Relaxation rate of a facilitated spin chain

In equilibrium the sites of an infinite chain independently hold 0 or 1, with probabilities 1/2 and 1/2. Site i is redrawn at rate 1 if at least one of the sets {i + 1}, {i + 2} and {i − 2, i − 1} holds only 1's, and is frozen otherwise. Bound the generator's gap Δ.

All bounds are rounded outwards (lower ones down, upper ones up). The percentage width comes from the printed bounds.

Minus the generator is H = Σhᵢ, where hᵢ = g(1 − average over site i), and the rate g depends on the context, which is written with a dot for that site. A site with 11 on its right is always mobile, so that string can spread to free any site, and only constants are invariant.

On 2 free sites (in parentheses) between fixed ones, the nonzero blocks of H are
00(00,01,10,11)01 (and 3 more with this spectrum): [[1,−1,0,0], [−1,2,0,−1], [0,0,1,−1], [0,−1,−1,2]]/2, characteristic polynomial x(x − 1)(2x² − 4x + 1), eigenvalues 0, (2 − √2)/2, 1, (2 + √2)/2
00(00,01,10,11)10 (and 8 more with this spectrum): [[2,−1,−1,0], [−1,2,0,−1], [−1,0,2,−1], [0,−1,−1,2]]/2, eigenvalues 0, 1 (×2), 2
00(01,11)00 (and 1 more with this spectrum): [[1,−1], [−1,1]]/2, eigenvalues 0, 1
01(01,10,11)00: [[1,0,−1], [0,1,−1], [−1,−1,2]]/2, eigenvalues 0, 1/2, 3/2

On 3 free sites, the slowest blocks of H are
00(001,010,011,101,110,111)00 (and 1 more with this spectrum): [[2,0,−1,−1,0,0], [0,1,0,0,−1,0], [−1,0,2,0,0,−1], [−1,0,0,2,0,−1], [0,−1,0,0,2,−1], [0,0,−1,−1,−1,3]]/2, characteristic polynomial x(x − 1)²(2x − 3)(2x² − 5x + 1), eigenvalues 0, (5 − √17)/4, 1 (×2), 3/2, (5 + √17)/4
01(001,010,011,100,101,110,111)00: [[2,0,−1,0,−1,0,0], [0,1,0,0,0,−1,0], [−1,0,2,0,0,0,−1], [0,0,0,1,0,−1,0], [−1,0,0,0,2,0,−1], [0,−1,0,−1,0,3,−1], [0,0,−1,0,−1,−1,3]]/2, characteristic polynomial x(2x − 1)(x − 1)(8x⁴ − 44x³ + 80x² − 52x + 7), eigenvalues 0, 0.179, 1/2, 1, 1.14, …
11(000,001,010,011,100,101,110,111)00: [[1,0,0,0,−1,0,0,0], [0,2,0,−1,0,−1,0,0], [0,0,1,0,0,0,−1,0], [0,−1,0,2,0,0,0,−1], [−1,0,0,0,2,0,−1,0], [0,−1,0,0,0,2,0,−1], [0,0,−1,0,−1,0,3,−1], [0,0,0,−1,0,−1,−1,3]]/2, characteristic polynomial x(x − 1)²(4x² − 8x + 1)(4x³ − 16x² + 17x − 4), eigenvalues 0, (2 − √3)/2, 0.329, 1 (×2), 1.26, …

Upper bounds. A test function Σₓe^(ikx)uₓ gives Δ ≤ f/S, its Dirichlet form over its variance, per site. Below, [w] is 1 where the string w occurs and 0 elsewhere. For u = [000000] at k = 0, f sums probability × rate × |change|² over one direction of each move that contributes: 00000(1→0)01 1/256 × 1/2 × 4; 00000(1→0)1 1/128 × 1/2 × 1; 10000(1→0)01 1/256 × 1/2 × 1; 11(1→0)00000 1/256 × 1/2 × 1. S is the Fourier sum of the covariances at all distances. The best few distinct bounds from each length of string, with k the best multiple of π/2 or π/3 for each u:
u | mean | covariance at distance 0, 1, … | k | S | f | Δ ≤
[0] | 1/2 | 1/4 | 0 | 1/4 | 13/64 | 13/16
[00] | 1/4 | 3/16, 1/16 | 0 | 5/16 | 15/64 | 3/4
[10] | 1/4 | 3/16, −1/16 | π | 5/16 | 9/32 | 9/10
[000] | 1/8 | 7/64, 3/64, 1/64 | 0 | 15/64 | 1/8 | 8/15
[100] | 1/8 | 7/64, −1/64, −1/64 | π/2 | 9/64 | 7/64 | 7/9
[0000] | 1/16 | 15/256, 7/256, 3/256, 1/256 | 0 | 37/256 | 1/16 | 16/37
[00000] | 1/32 | 31/1024, 15/1024, 7/1024, 3/1024, … | 0 | 83/1024 | 1/32 | 32/83
[000000] | 1/64 | 63/4096, 31/4096, 15/4096, 7/4096, … | 0 | 177/4096 | 1/64 | 64/177
Optimizing u on 2, 3, 7, 9 sites (2, 4, 64, 256 parameters, 0.6 s) gives Δ ≤ 0.732, 0.507, 0.282, 0.248 at k = 0.

Lower bounds. Let εₘ be the least nonzero level of m consecutive terms with the worst fixed boundary. Terms more than 2 apart commute, so their products are ≥ 0, and ‖h‖ ≤ 1. Squaring the block and adding its translates, as Knabe did, then gives Δ ≥ (mεₘ − 2²)/(m − 2), which no length below makes positive. More flexibly, a semidefinite program makes Σᵢⱼhᵢhⱼ/(m − |i − j|) − γΣhᵢ/m + Y⊗1 − 1⊗Y ≥ 0 on the block, where Y acts on the excited states of m − 1 terms, within each class of strings that they connect. Over all translates Y cancels and only distant products are missing, so H² ≥ γH and Δ ≥ γ.
m | largest matrix | εₘ ≥ | that boundary | unknowns in Y | γ | seconds
3 | 8 | 0.1339 | 11…00 | 83 | fails (≈ −0.16) | 0.05
4 | 16 | 0.0826 | 11…00 | 415 | 0.0131 | 0.2
5 | 32 | 0.0596 | 11…00 | 1847 | 0.0182 | 2
6 | 64 | 0.0473 | 11…00 | 7783 | 0.0183 | 87
7 | 128 | 0.0400 | 11…00 | – | not run | 0.2
8 | 256 | 0.0352 | 11…00 | – | not run | 0.7

What mattered at m = 5. Each version of that inequality is limited by a worst block state (uncertified), whose products at distance 0, 1, … add up to about the best γ, in units of its energy. With Y = 0 it has 5, 10, 25, 33, 27% of its energy on successive terms, whereas Y forces equal shares.
version | % of its energy in the leading contexts | products by distance | γ
Y = 0 | 11·00: 74, 11·10: 7, 11·11: 5, 10·10: 5, the rest: 9 | 1.000, −0.517, −0.841, 0.041, 0.001 | none
no products beyond distance 2 | 11·00: 80, 01·11: 3, 11·11: 3, 00·01: 3, the rest: 11 | 1.000, −0.649, −0.402 | none
full | 11·00: 88, 11·11: 2, 01·11: 2, 00·10: 2, the rest: 6 | 1.0000, −0.6721, −0.3594, 0.0478, 0.0020 | 0.0182

So 0.0183 ≤ Δ ≤ 0.248, a width of 93% of the upper bound.